Moment hierarchy for the transverse-field Ising antiferromagnet on the frustrated bilayer Lieb lattice, J = (1, 1, 1, 1), h = 3

Spins 1/2 with Pauli matrices X, Y, Z sit on the infinite frustrated bilayer Lieb lattice. Its 2D cell has six sites (A1, A2, B1 to B4), and B1(0,−1) is B1 shifted by (0,−1) cells. Each cell's 19 bonds form four symmetry classes:
class 1, J₁ = 1: A1–B1, A1–B1(0,−1), A1–B4, A1–B4(−1,0), A2–B2, A2–B2(0,−1), A2–B3, A2–B3(−1,0) (in a layer, making separate nets)
class 2, J₂ = 1: A1–A2 (rungs, making dimers)
class 3, J₃ = 1: B1–B2, B3–B4 (rungs, making dimers)
class 4, J₄ = 1: A1–B2, A1–B2(0,−1), A1–B3, A1–B3(−1,0), A2–B1, A2–B1(0,−1), A2–B4, A2–B4(−1,0) (diagonals between the layers, making separate nets)
H = Σ J ZᵢZⱼ − h Σ Xᵢ counts each bond once, with h = 3. Bound the ground-state energy per site, e.

Bounds and proved ranges are rounded outwards (lower ends down, upper ends up). Gaps and percentages come from the printed numbers.

Let z₁, z₂, z₃, z₄ be the means of ⟨ZZ⟩ over each class and x(A), x(B) those of ⟨X⟩ over each letter's sites. Then e = (4/3)z₁ + (1/6)z₂ + (1/3)z₃ + (4/3)z₄ − x(A) − 2x(B). Squares give a first bound. Products are symmetrized, so that anticommuting strings cancel, and a string outside H is bounded by ±1.
Call A1 site 0 and B1, B4, B1(0,−1), B4(−1,0), A2, B2, B3, B2(0,−1), B3(−1,0) sites 1 to 9, with T₁ = Z₀Z₁+Z₀Z₂+Z₀Z₃+Z₀Z₄, T₂ = Z₀Z₅, T₃ = Z₀Z₆+Z₀Z₇+Z₀Z₈+Z₀Z₉ and T₄ = X₀. For V = −1.19 − 0.09 T₁ − 0.01 T₂ − 0.09 T₃ + T₄,
  0 ≤ V² = 1.4161 + 0.2142 T₁ + 0.0238 T₂ + 0.2142 T₃ − 2.38 T₄ + 0.0081 T₁² + 0.0018 T₁T₂ + 0.0162 T₁T₃ − 0.18 T₁T₄ + 0.0001 T₂² + 0.0018 T₂T₃ − 0.02 T₂T₄ + 0.0081 T₃² − 0.18 T₃T₄ + T₄².
On average T₁ = 4z₁, T₂ = z₂, T₃ = 4z₄, T₄ = x(A), T₁² ≤ 16, T₁T₂ = 4z₄, T₁T₃ ≤ 12 + 4z₃, T₁T₄ = 0, T₂² = 1, T₂T₃ = 4z₁, T₂T₄ = 0, T₃² ≤ 16, T₃T₄ = 0 and T₄² = 1, so 0.864 z₁ + 0.0238 z₂ + 0.0648 z₃ + 0.864 z₄ − 2.38 x(A) ≥ −2.8698.
Call B1 site 0 and A1, A1(0,1), B2, A2, A2(0,1) sites 1 to 5, with T₁ = Z₀Z₁+Z₀Z₂, T₂ = Z₀Z₃, T₃ = Z₀Z₄+Z₀Z₅ and T₄ = X₀. For V = −1.23 − 0.22 T₁ − 0.15 T₂ − 0.22 T₃ + T₄,
  0 ≤ V² = 1.5129 + 0.5412 T₁ + 0.369 T₂ + 0.5412 T₃ − 2.46 T₄ + 0.0484 T₁² + 0.066 T₁T₂ + 0.0968 T₁T₃ − 0.44 T₁T₄ + 0.0225 T₂² + 0.066 T₂T₃ − 0.3 T₂T₄ + 0.0484 T₃² − 0.44 T₃T₄ + T₄².
On average T₁ = 2z₁, T₂ = z₃, T₃ = 2z₄, T₄ = x(B), T₁² ≤ 4, T₁T₂ = 2z₄, T₁T₃ ≤ 2 + 2z₂, T₁T₄ = 0, T₂² = 1, T₂T₃ = 2z₁, T₂T₄ = 0, T₃² ≤ 4, T₃T₄ = 0 and T₄² = 1, so 1.2144 z₁ + 0.1936 z₂ + 0.369 z₃ + 1.2144 z₄ − 2.46 x(B) ≥ −3.1162.
Multiplying by 0.4005 and 0.813 and adding gives e ≥ −3.68283 + R, with the remainder R = −0.000006 z₁ − 0.00027 z₂ + 0.00739 z₃ − 0.000006 z₄ − 0.04681 x(A) − 0.00002 x(B) (rounded away from zero). Since z₁ ≤ 1, z₂ ≤ 1, z₃ ≥ −1, z₄ ≤ 1, x(A) ≤ 1 and x(B) ≤ 1, R ≥ −0.05451. So e ≥ −3.7374.

Any state bounds e from above. These repeat a unit along the given cell vectors, perhaps with commuting or disjoint gates on top, so that interval arithmetic can evaluate them on the infinite lattice.
optimized unit | repeated by | e ≤
six unentangled spins | (1,0) (0,1) | −3.2611
six spins with 19 commuting gates exp(−iθSᶻSᶻ), one a bond, in local axes | (1,0) (0,1) | −3.2974
one 14-site and one 10-site cluster | (2,0) (1,−2) | −3.2864
one 12-site cluster joined by two 4-site gates | (1,0) (0,2) | −3.2952

The matrix ⟨P†Q⟩ over any list of operators is positive semidefinite in every state. A ground state averaged over symmetries keeps its energy, so entries can be equated under translations and 16 point operations, and many vanish or coincide by spin symmetries and time reversal. Optimizing over the remaining entries, or moments, is a semidefinite program, whose dual certificate is verified in interval arithmetic. Lists are centred on A1 and B1, with 1 included, and reach is the sum of an operator's sites' distances from the centre, in bonds. For example, with A1, B1, A2, B2 as sites 0 to 3, the matrix's real part includes
P \ Q | Z₀ | Z₁ | Z₂ | Z₃ | iY₀
Z₀ | 1 | z₁ | z₂ | z₄ | x(A)
Z₁ | z₁ | 1 | z₄ | z₃ | 0
Z₂ | z₂ | z₄ | 1 | z₁ | 0
Z₃ | z₄ | z₃ | z₁ | 1 | 0
iY₀ | x(A) | 0 | 0 | 0 | 1

rung | operators added (how many at each centre) | moments | e ≥ | relative gap to −3.2974 | seconds
1 | X, Y, Z to reach 1 (30+18); H's own bond strings to reach 1 (9+5) | 50 | −3.4165 | 3.6% | <0.1
2 | X, Y, Z to reach 3 (126+90); H's own bond strings to reach 5 (89+65) | 506 | −3.3491 | 1.6% | 0.7
3 | other Pauli strings on bonds to reach 2 (168+88) | 1396 | −3.3179 | 0.62% | 4
4 | X, Y, Z to reach 6 (366+390); other Pauli strings on bonds to reach 4 (328+328) | 4470 | −3.3098 | 0.38% | 50

Starting from rung 3's −3.3179, each group of operators is either dropped or extended by one shell, and the extensions' gains were used to choose rung 4:
operators | e ≥ if dropped | next reach (how many) | moments | e ≥ if extended
X, Y, Z | −3.3590 | 4 (174+186) | 1733 | −3.3141
H's own bond strings | −3.3183 | 6 (101+71) | 1478 | −3.3179
other Pauli strings on bonds | −3.3491 | 3 (296+280) | 2648 | −3.3147
Dropping X, Y, Z costs most, 0.0411 or 200% of that rung's gap. Of the extensions that were run, that of X, Y, Z gains most, 0.0038 or 19% of that rung's gap.

Rung 4 raises the −3.7374 worked out above to −3.3098, with a separate certificate that isn't printed. So −3.3098 ≤ e ≤ −3.2974, which is 0.0363 to 0.0487 below the unentangled state's −3.2611. Diagonalizing 12 sites with periods (1,1) (1,−1) gives an uncertified −3.3304, which the lower bound rules out for the infinite lattice. Minimizing and maximizing a mean under rung 3 and e ≤ −3.2974 bounds it too.
symmetry-averaged mean | rung 4, uncertified | best trial state | proved range
z₁ | −0.478 | −0.494 | −0.609 to −0.317
z₂ | 0.556 | 0.586 | 0.298 to 0.743
z₃ | 0.317 | 0.338 | not run
z₄ | −0.478 | −0.494 | not run
x(A) | 0.645 | 0.623 | not run
x(B) | 0.794 | 0.784 | 0.704 to 0.884
ZZ on A1–A1(1,0) (2 steps) | 0.557 | not run | 0.320 to 0.745
ZZ on A1–A2(1,0) (2 steps) | 0.557 | not run | 0.320 to 0.745
ZZ on A1–B1(1,0) (3 steps) | −0.435 | not run | −0.592 to −0.244
ZZ on A1–B2(1,0) (3 steps) | −0.435 | not run | not run
ZZ on A1–A1(1,1) (4 steps) | 0.543 | not run | not run

At other values of h, rung 3 and a state with commuting gates, its repeating unit and angles chosen afresh for each row, give these bounds, beside some of the rung's uncertified means:
h | e ≥ | e ≤ | relative gap | x(A) | x(B) | ZZ on A1–A1(1,0)
0 | −2.1667 | −2.1666 | 0.0046% | 0.00 | 0.00 | 1.00
1 | −2.3000 | −2.2996 | 0.017% | 0.15 | 0.32 | 0.98
2 | −2.6880 | −2.6829 | 0.19% | 0.37 | 0.58 | 0.86
4 | −4.1763 | −4.1510 | 0.61% | 0.91 | 0.95 | 0.12
5 | −5.1372 | −5.1265 | 0.21% | 0.96 | 0.98 | 0.04
7 | −7.0996 | −7.0957 | 0.055% | 0.98 | 0.99 | 0.01